Power iteration with two-sided bounds for the quantum dimer model on a graph of ten sites and 18 bonds

The bonds ⟨ij⟩ are 1–2, 1–3, 2–3, 2–4, 2–5, 3–5, 3–6, 4–5, 4–7, 5–6, 5–7, 5–8, 6–8, 7–8, 7–9, 7–10, 8–10, 9–10. The states are the coverings of all sites by disjoint bonds. Each way of re-pairing two dimers has amplitude −t, and adds v to the energy of the covering that allows it. Enclose the lowest eigenvalue E₀ for
  (a) t = 2; v = −1
  (b) t = 2; v = 3
  (c) t = 1; v = −3

Bounds are rounded outwards (lower ones down, upper ones up). Percentages come from the rounded numbers as printed.

(a) No off-diagonal element is positive, so by Perron–Frobenius some ground state is nonnegative and has every symmetry. The amplitudes are ψ₁ on [1–2 3–5 4–7 6–8 9–10], ψ₂ on [1–2 3–6 4–5 7–8 9–10], ψ₃ on [1–2 3–6 4–5 7–9 8–10], ψ₄ on [1–2 3–6 4–7 5–8 9–10], ψ₅ on [1–3 2–4 5–6 7–8 9–10], ψ₆ on [1–3 2–4 5–6 7–9 8–10], ψ₇ on [1–3 2–4 5–7 6–8 9–10], ψ₈ on [1–3 2–5 4–7 6–8 9–10]. On the amplitudes, H acts as
  (Hψ)₁ = −2ψ₁ − 2ψ₄ − 2ψ₈
  (Hψ)₂ = −2ψ₂ − 2ψ₃ − 2ψ₄
  (Hψ)₃ = −2ψ₂ − ψ₃
  (Hψ)₄ = −2ψ₁ − 2ψ₂ − 2ψ₄
  (Hψ)₅ = −2ψ₅ − 2ψ₆ − 2ψ₇
  (Hψ)₆ = −2ψ₅ − ψ₆
  (Hψ)₇ = −2ψ₅ − 2ψ₇ − 2ψ₈
  (Hψ)₈ = −2ψ₁ − 2ψ₇ − 2ψ₈

For any positive ψ, E₀ lies between the least and the greatest ratio Hψ/ψ (Collatz–Wielandt), taken entry by entry. A well-chosen constant minus H amplifies the ground state. Apply −1 − H repeatedly, removing common factors. Each row gives valid bounds, rounded outwards, with the first entry that sets each, and the best are kept:
ψ | Hψ | least ratio | greatest ratio
(1, 1, 1, 1, 1, 1, 1, 1) | (−6, −6, −3, −6, −6, −3, −6, −6) | −6.0000 (ψ₁) | −3.0000 (ψ₃)
(5, 5, 2, 5, 5, 2, 5, 5) | (−30, −24, −12, −30, −24, −12, −30, −30) | −6.0000 (ψ₁) | −4.8000 (ψ₂)
(25, 19, 10, 25, 19, 10, 25, 25) | (−150, −108, −48, −138, −108, −48, −138, −150) | −6.0000 (ψ₁) | −4.8000 (ψ₃)
(125, 89, 38, 113, 89, 38, 113, 125) | (−726, −480, −216, −654, −480, −216, −654, −726) | −5.8080 (ψ₁) | −5.3932 (ψ₂)
(601, 391, 178, 541, 391, 178, 541, 601) | (−3486, −2220, −960, −3066, −2220, −960, −3066, −3486) | −5.8004 (ψ₁) | −5.3932 (ψ₃)
The last ψ has ⟨H⟩ = −9585384/1676894 ≤ −5.7161.

Hence −5.8004 ≤ E₀ ≤ −5.7161, a gap of 2.3% of the trial energy's depth below the best unsymmetrized configuration (at −2). Numerically (uncertified) E₀ ≈ −5.7193, so the lower bound has 96% of the slack.

(b) Now
  (Hψ)₁ = 6ψ₁ − 2ψ₄ − 2ψ₈
  (Hψ)₂ = 6ψ₂ − 2ψ₃ − 2ψ₄
  (Hψ)₃ = −2ψ₂ + 3ψ₃
  (Hψ)₄ = −2ψ₁ − 2ψ₂ + 6ψ₄
  (Hψ)₅ = 6ψ₅ − 2ψ₆ − 2ψ₇
  (Hψ)₆ = −2ψ₅ + 3ψ₆
  (Hψ)₇ = −2ψ₅ + 6ψ₇ − 2ψ₈
  (Hψ)₈ = −2ψ₁ − 2ψ₇ + 6ψ₈

Apply 6 − H repeatedly:
ψ | Hψ | least ratio | greatest ratio
(1, 1, 1, 1, 1, 1, 1, 1) | (2, 2, 1, 2, 2, 1, 2, 2) | 1.0000 (ψ₃) | 2.0000 (ψ₁)
(4, 4, 5, 4, 4, 5, 4, 4) | (8, 6, 7, 8, 6, 7, 8, 8) | 1.4000 (ψ₃) | 2.0000 (ψ₁)
(16, 18, 23, 16, 18, 23, 16, 16) | (32, 30, 33, 28, 30, 33, 28, 32) | 1.4347 (ψ₃) | 2.0000 (ψ₁)
(64, 78, 105, 68, 78, 105, 68, 64) | (120, 122, 159, 124, 122, 159, 124, 120) | 1.5142 (ψ₃) | 1.8750 (ψ₁)
(264, 346, 471, 284, 346, 471, 284, 264) | (488, 566, 721, 484, 566, 721, 484, 488) | 1.5307 (ψ₃) | 1.8485 (ψ₁)
The last ψ has ⟨H⟩ = 1603430/983818 ≤ 1.6299.

Hence 1.5307 ≤ E₀ ≤ 1.6299, a gap of 7.2% of the trial energy's depth below the best unsymmetrized configuration (at 3). Numerically E₀ ≈ 1.6199, so the lower bound has 90% of the slack.

(c) Now
  (Hψ)₁ = −6ψ₁ − ψ₄ − ψ₈
  (Hψ)₂ = −6ψ₂ − ψ₃ − ψ₄
  (Hψ)₃ = −ψ₂ − 3ψ₃
  (Hψ)₄ = −ψ₁ − ψ₂ − 6ψ₄
  (Hψ)₅ = −6ψ₅ − ψ₆ − ψ₇
  (Hψ)₆ = −ψ₅ − 3ψ₆
  (Hψ)₇ = −ψ₅ − 6ψ₇ − ψ₈
  (Hψ)₈ = −ψ₁ − ψ₇ − 6ψ₈

Apply −3 − H repeatedly:
ψ | Hψ | least ratio | greatest ratio
(1, 1, 1, 1, 1, 1, 1, 1) | (−8, −8, −4, −8, −8, −4, −8, −8) | −8.0000 (ψ₁) | −4.0000 (ψ₃)
(5, 5, 1, 5, 5, 1, 5, 5) | (−40, −36, −8, −40, −36, −8, −40, −40) | −8.0000 (ψ₁) | −7.2000 (ψ₂)
(25, 21, 5, 25, 21, 5, 25, 25) | (−200, −156, −36, −196, −156, −36, −196, −200) | −8.0000 (ψ₁) | −7.2000 (ψ₃)
(125, 93, 21, 121, 93, 21, 121, 125) | (−996, −700, −156, −944, −700, −156, −944, −996) | −7.9680 (ψ₁) | −7.4285 (ψ₃)
(621, 421, 93, 581, 421, 93, 581, 621) | (−4928, −3200, −700, −4528, −3200, −700, −4528, −4928) | −7.9356 (ψ₁) | −7.5268 (ψ₃)
The last ψ has ⟨H⟩ = −14206712/1818184 ≤ −7.8136.

Hence −7.9356 ≤ E₀ ≤ −7.8136, a gap of 6.7% of the trial energy's depth below the best unsymmetrized configuration (at −6). Numerically E₀ ≈ −7.8268, so the lower bound has 89% of the slack.